Weighted clusters for a compass–Γ-type model on the star lattice, K = (−1, −1), Γ = 0.5

Spins 1/2 with Pauli matrices σ = (X, Y, Z) sit on the infinite star lattice (3.12²). Its 2D cell has six sites (A1 to A6), and A4(0,−1) is A4 shifted by (0,−1) cells. Each cell's nine bonds form two symmetry classes:
class 1, K₁ = −1: x-bonds A1–A2, A1–A6, A2–A6, A3–A4, A3–A5, A4–A5 (making triangles)
class 2, K₂ = −1: y-bonds A1–A4(0,−1), A2–A3, A5–A6(1,0) (making dimers)
H = Σ K σᵞᵢσᵞⱼ + Γ Σ (σᵅᵢσᵝⱼ + σᵝᵢσᵅⱼ) counts each bond once, with Γ = 0.5. Here γ is the bond's own axis, and α and β are the other two. Bound the ground-state energy per site, e.

Bounds are rounded outwards (lower ones down, upper ones up). Unless stated otherwise, gaps and percentages come from the printed numbers.

Let k₁, k₂ be the means of ⟨σᵞσᵞ⟩ over each class and g₁, g₂ those of ⟨σᵅσᵝ + σᵝσᵅ⟩ over each class. Then e = −k₁ − 0.5 k₂ + 0.5 g₁ + 0.25 g₂. One bond is diagonal in Bell states, with levels 1, 1, −2, 0. Term by term, e ≥ −(3/2) × 2 = −3.0000.

Any state bounds e from above. These repeat a unit along the given cell vectors, perhaps with commuting or disjoint gates on top, so that interval arithmetic can evaluate them on the infinite lattice.
optimized unit | repeated by | e ≤
six unentangled spins | (1,0) (0,1) | −1.0930
six spins with 9 commuting gates exp(−iθSᶻSᶻ), one a bond, in local axes | (1,0) (0,1) | −1.4102
one 15-site and one 9-site cluster | (2,−2) (1,1) | −1.4215
one 12-site cluster joined by three 4-site gates | (1,0) (1,−2) | −1.4827

For Anderson's cluster bound, spread one cell's total couplings, −6 for k₁, −3 for k₂, 3 for g₁ and 1.5 for g₂, over the matching terms in a cluster, to make an operator W. Averaged over its symmetry copies, ⟨W⟩ = 6e in the ground state, so e ≥ λ/6 for its lowest eigenvalue λ. The weights can be tuned, and other terms added with weights that cancel over equivalent places, since neither changes that average. These are five of 25 clusters tried with tuned weights, each the best trade-off of bound and simplicity in its size range, except IV, picked as a weaker contrast:
I, A1 with two of its three neighbours and two further sites: A1, A2, A6, A3, A5(−1,0)
II, a class-2 bond with its four neighbours and one further site: A1, A4(0,−1), A6, A2, A3(0,−1), A5(0,−1), A3
III, A1 with its three neighbours and four further sites: A1, A4(0,−1), A2, A6, A3(0,−1), A5(0,−1), A3, A5(−1,0)
IV, a class-1 bond with two of its three neighbours and four further sites: A1, A2, A3, A4(0,−1), A4, A3(0,−1), A1(0,1), A2(0,−1)
V, a class-2 bond with its four neighbours and four further sites: A1, A4(0,−1), A2, A6, A3(0,−1), A5(0,−1), A3, A2(0,−1), A5(−1,0), A6(1,−1)

The table has certified lower bounds on e, with the number of free weights in brackets. The gap is from a row's best bound to the best trial state's energy, relative to that energy's magnitude, 1.4827.
cluster | sites | bonds by class | equal weights | tuned weights | added pair terms | added four-site terms | gap | seconds
I | 5 | 3+2 | −1.6818 | −1.6573 (2) | −1.6004 (22) | −1.6004 (49) | 7.9% | 0.3
II | 7 | 6+2 | −1.7017 | −1.5845 (12) | −1.5401 (138) | not run | 3.9% | 12
III | 8 | 6+3 | −1.6920 | −1.5722 (8) | −1.5328 (82) | not run | 3.4% | 11
IV | 8 | 3+4 | −2.0909 | −2.0780 (4) | −2.0768 (65) | not run | 40% | 3
V | 10 | 6+5 | −1.6072 | −1.5539 (4) | −1.5183 (47) | not run | 2.4% | 8
On V, tuned weights close 43% of the gap from −1.6072 and added pair terms 29%. The 7 sites of II beat the 8 of IV by 0.5367.

Number the sites of V from 1 to 10. Each row's terms share its weight evenly.
for | terms | equal weight | mean in a ground state of that W | tuned weight
k₁ | 1–3, 1–4, 2–5, 2–6 | −4 | 0.721 | −6.6
k₁ | 3–4, 5–6 | −2 | 0.658 | 0.6
k₂ | 1–2 | −0.6 | 0.275 | −2.2
k₂ | 3–7, 4–9, 5–8, 6–10 | −2.4 | 0.550 | −0.8
g₁ | 1–3, 1–4, 2–5, 2–6 | 2 | −0.819 | 1.9
g₁ | 3–4, 5–6 | 1 | −0.599 | 1.1
g₂ | 1–2 | 0.3 | −0.696 | 0.9
g₂ | 3–7, 4–9, 5–8, 6–10 | 1.2 | −1.259 | 0.6
Equal weights let g₂ be −1.259 on 3–7 but −0.696 on the equivalent 1–2. Tuning gives these two terms the weights 0.15 and 0.90, and both means become −1.058 in a mixture of the tuned W's lowest states. With these rounded weights, interval Cholesky factorization proves W ≥ −9.3237, so e ≥ −1.5540. The table's −1.5539 comes from a separate certificate, with the weights tuned to seven decimals.

That optimum still tells apart operators that the lattice makes equivalent. Added terms equalize the sets (a), (b) and (c) in turn, each the best of up to four tried, using five of the 43 further free weights.
set | added terms | mean just before its turn | weight
(a) | X₁Y₈, X₁Y₁₀, X₂Y₇, X₂Y₉ | 0.270 | 0.26
(a) | Y₂X₇, Y₁X₈, Y₂X₉, Y₁X₁₀ | 0.134 | −0.5
(a) | X₇Y₉, X₈Y₁₀, Y₇X₉, Y₈X₁₀ | 0.441 | 0.24
(b) | X₁X₈, X₁X₁₀, X₂X₉, X₂X₇ | 0.201 | −0.23
(b) | X₇X₉, X₈X₁₀ | 0.336 | 0.23
(c) | Y₁Y₅, Y₁Y₆, Y₂Y₄, Y₂Y₃ | 0.116 | −0.45
(c) | Y₁Y₇, Y₁Y₉, Y₂Y₁₀, Y₂Y₈ | 0.167 | −0.03
(c) | Y₃Y₉, Y₅Y₁₀, Y₄Y₇, Y₆Y₈ | 0.240 | 0.48
The eight earlier weights are now −5.97, −0.03, −1.56, −1.44, 2.1, 0.9, 1.09, 0.41. With this rounding, W ≥ −9.2237, so e ≥ −1.5373, a gain of 0.0167. With unrounded weights, the three steps bring 59%, 10% and 31% of the gain. The table's −1.5183 comes from a separate certificate, with all 47 free weights tuned to seven decimals.

The best lower bound is the table's entry for V with added pair terms, whose certificate isn't printed. So −1.5183 ≤ e ≤ −1.4827, which is 0.3897 to 0.4253 below the unentangled state's −1.0930. Diagonalizing 12 sites with periods (1,0) (1,−2) gives an uncertified −1.5080.
uncertified mean | optimum of cluster V | best trial state | difference × coefficient in e
k₁ | 0.6278 | 0.6446 | −0.0168
k₂ | 0.4718 | 0.4289 | 0.0215
g₁ | −0.7995 | −0.8001 | −0.0003
g₂ | −1.0191 | −0.8945 | 0.0312
The last column adds up to 0.0356, which is cluster V's gap.

Retuning cluster III, without added terms, at other values of Γ gives these bounds, beside its uncertified means:
Γ | e ≥ | k₁ | k₂ | g₁ | g₂
−0.1 | −1.1091 | 0.86 | 0.34 | 0.44 | 0.56
0.1 | −1.1091 | 0.86 | 0.34 | −0.44 | −0.56
0.3 | −1.3139 | 0.72 | 0.46 | −0.72 | −0.98
0.7 | −1.8496 | 0.59 | 0.53 | −0.85 | −1.13
0.9 | −2.1368 | 0.56 | 0.54 | −0.88 | −1.15
1.3 | −2.7269 | 0.51 | 0.55 | −0.91 | −1.16
Used as a trial state at another Γ, the original ground state has energy e + (g₁ + 0.5 g₂)(Γ − 0.5), which can't be below that row's bound. Since e ≤ −1.4827, Γ = 1.3 gives g₁ + 0.5 g₂ ≥ (−2.7269 + 1.4827)/0.8 ≥ −1.556 and Γ = 0.1 gives g₁ + 0.5 g₂ ≤ (−1.1091 + 1.4827)/(−0.4) ≤ −0.934.